Heat-bath dynamics of the paths of a 3-state Markov chain

A doubly infinite sequence of the letters a, b, c is a stationary Markov chain, whose transition matrix is [[3,0,2], [2,1,2], [1,2,2]]/5. At rate 1 each site is redrawn given all the others. Bound the generator's gap Δ in equilibrium.

All bounds are rounded outwards (lower ones down, upper ones up). The percentage width comes from the printed bounds.

Minus the generator is H = Σhᵢ, with projectors hᵢ = 1 − (conditional average over site i). In each context, with a dot for that site, the odds of a:b:c are
9:0:2 in a·a
3:0:2 in a·c
3:1:1 in b·a
0:1:4 in b·b
2:1:2 in b·c
3:4:2 in c·a
0:1:2 in c·b
1:2:2 in c·c
Elsewhere its value is forced.
The moves connect all fillings of 2 or more sites, so only constants are invariant.

Path coupling gives Δ ≥ κ if a one-site difference between two copies always heals faster, by κ, than it spreads. The same update rule extends to forbidden configurations, so the copies may pass through those. The difference heals at rate 1, and spreads at the total variation by which it shifts a neighbour's law. When the site beyond is a, b, c, that is:
difference | left | right | worst total
a/b | 9/11, 3/5, 4/9 | 12/55, 1/5, 1/5 | 57/55
a/c | 12/55, 1/5, 8/45 | 16/33, 1/3, 2/5 | 116/165
b/c | 3/5, 2/5, 4/15 | 4/15, 2/15, 1/5 | 13/15
So κ = 1 − 57/55 = −2/55, which fails.

H² is H plus anticommutators, and only nearby ones can be negative. They obey {hᵢ,hⱼ} ≥ −c(hᵢ + hⱼ), with c the largest canonical correlation below 1 between the two sites, given the rest. The leading cases, one for each nonzero value:
context | joint weights | c²
a··a | [[27,0,6], [0,0,0], [6,8,4]] | 0.3725
a··b | [[0,0,3], [0,0,0], [0,1,2]] | 3²/(3·3·1·5) = 1/5
a··c | [[9,0,6], [0,0,0], [2,4,4]] | 18/55
b··a | [[9,0,2], [3,1,1], [3,4,2]] | 136/495
b··b | [[0,0,8], [0,1,4], [0,4,8]] | 2/15
b··c | [[6,0,4], [2,1,2], [2,4,4]] | 6/25
c··a | [[9,0,2], [12,4,4], [6,8,4]] | 0.1817
c··b | [[0,0,2], [0,1,4], [0,2,4]] | 17/225
c··c | [[3,0,2], [4,2,4], [2,4,4]] | 7/45
So c ≤ 0.611: H² ≥ (1 − 2c)H has coefficient −0.222 and fails.

The transfer matrix on a, b, c is [[3,0,2], [2,1,2], [1,2,2]]/5. From x(5x − 1)(x − 1) = 0 its top eigenvalue is 1, with left vector (2, 1, 2) and right (1, 1, 1). So P(aa) = 6/25, P(ac) = 4/25, P(ba) = 2/25, P(bb) = 1/25, P(bc) = 2/25, P(ca) = 2/25, P(cb) = 4/25, P(cc) = 4/25.

Upper bounds. A test function Σₓe^(ikx)uₓ gives Δ ≤ f/S, its Dirichlet form over its variance, per site. Below, [w] is 1 where the string w occurs and 0 elsewhere. For u = [a] at k = 0, f sums probability × rate × |change|² over one direction of each move that contributes: a(c→a)a 4/125 × 9/11 × 1; a(c→a)c 8/125 × 3/5 × 1; b(b→a)a 2/125 × 3/5 × 1; b(b→a)c 2/125 × 2/5 × 1; b(c→a)a 2/125 × 3/5 × 1; b(c→a)c 4/125 × 2/5 × 1; c(b→a)a 8/125 × 1/3 × 1; c(b→a)c 8/125 × 1/5 × 1; c(c→a)a 4/125 × 1/3 × 1; c(c→a)c 8/125 × 1/5 × 1. S is the Fourier sum of the covariances at all distances, and both come from unrounded values. The best few distinct bounds from each length of string, with k the best multiple of π/2 or π/3 for each u:
u | mean | covariance at distance 0, 1, … | k | S | f | Δ ≤
[a] | 2/5 | 6/25, 2/25, 2/125 | 0 | 11/25 | 1104/6875 | 0.365
[a] − [b] | 1/5 | 14/25, 4/25, 4/125 | 0 | 24/25 | 0.388 | 0.405
[a] − [c] | 0 | 4/5, 4/25, 4/125 | 0 | 6/5 | 0.569 | 0.475
[b] − [c] | −1/5 | 14/25, −2/25, −2/125 | π | 52/75 | 0.469 | 0.677
[aa] | 6/25 | 114/625, 54/625, 18/625 | 0 | 267/625 | 1336/6875 | 0.455
[ac] | 4/25 | 84/625, −16/625, −8/625 | π/3 | 556/4375 | 752/6875 | 0.861
[aaa] | 18/125 | 0.123, 0.0657, 486/15625 | 0 | 1071/3125 | 6636/34375 | 316/561
[aac] | 12/125 | 0.0868, −144/15625, −144/15625 | π/3 | 0.09666 | 628/6875 | 0.946
Optimizing u on 2, 3, 4, 5, 6 sites (5, 13, 34, 89, 233 parameters, 0.3 s) gives Δ ≤ 0.3534, 0.34427, 0.343820, 0.343783, 0.343780 at k = 0.

Lower bounds. Let εₘ be the least nonzero level of m consecutive terms with the worst fixed boundary. Terms more than 1 apart commute, so their products are ≥ 0, and ‖h‖ ≤ 1. Squaring the block and adding its translates, as Knabe did, then gives Δ ≥ (mεₘ − 1)/(m − 1). Gosset and Mozgunov's weights j(m + 1 − j) on the terms give (28/27)(ε₆ − 3/28) at m = 6. A semidefinite program also finds a γ for which H² − γH splits into positive m-term pieces and positive distant products, so Δ ≥ γ.
m | largest matrix | εₘ ≥ | that boundary | Knabe | Gosset–Mozgunov | unknowns in the program | γ | seconds
2 | 8 | 0.3897 | a…a | none | none | 16 | 0.261 | 0.05
3 | 21 | 0.3587 | a…a | 0.0380 | 0.0815 | 155 | 0.3388 | 0.1
4 | 55 | 0.3503 | a…a | 0.133 | 0.178 | 1180 | 0.34332 | 0.9
5 | 144 | 0.3473 | a…a | 0.184 | 0.223 | 8394 | 0.343725 | 80
6 | 377 | 0.3459 | a…a | 0.215 | 0.2476 | – | not run | 0.3

So 0.343725 ≤ Δ ≤ 0.343780, a width of 0.016% of the upper bound.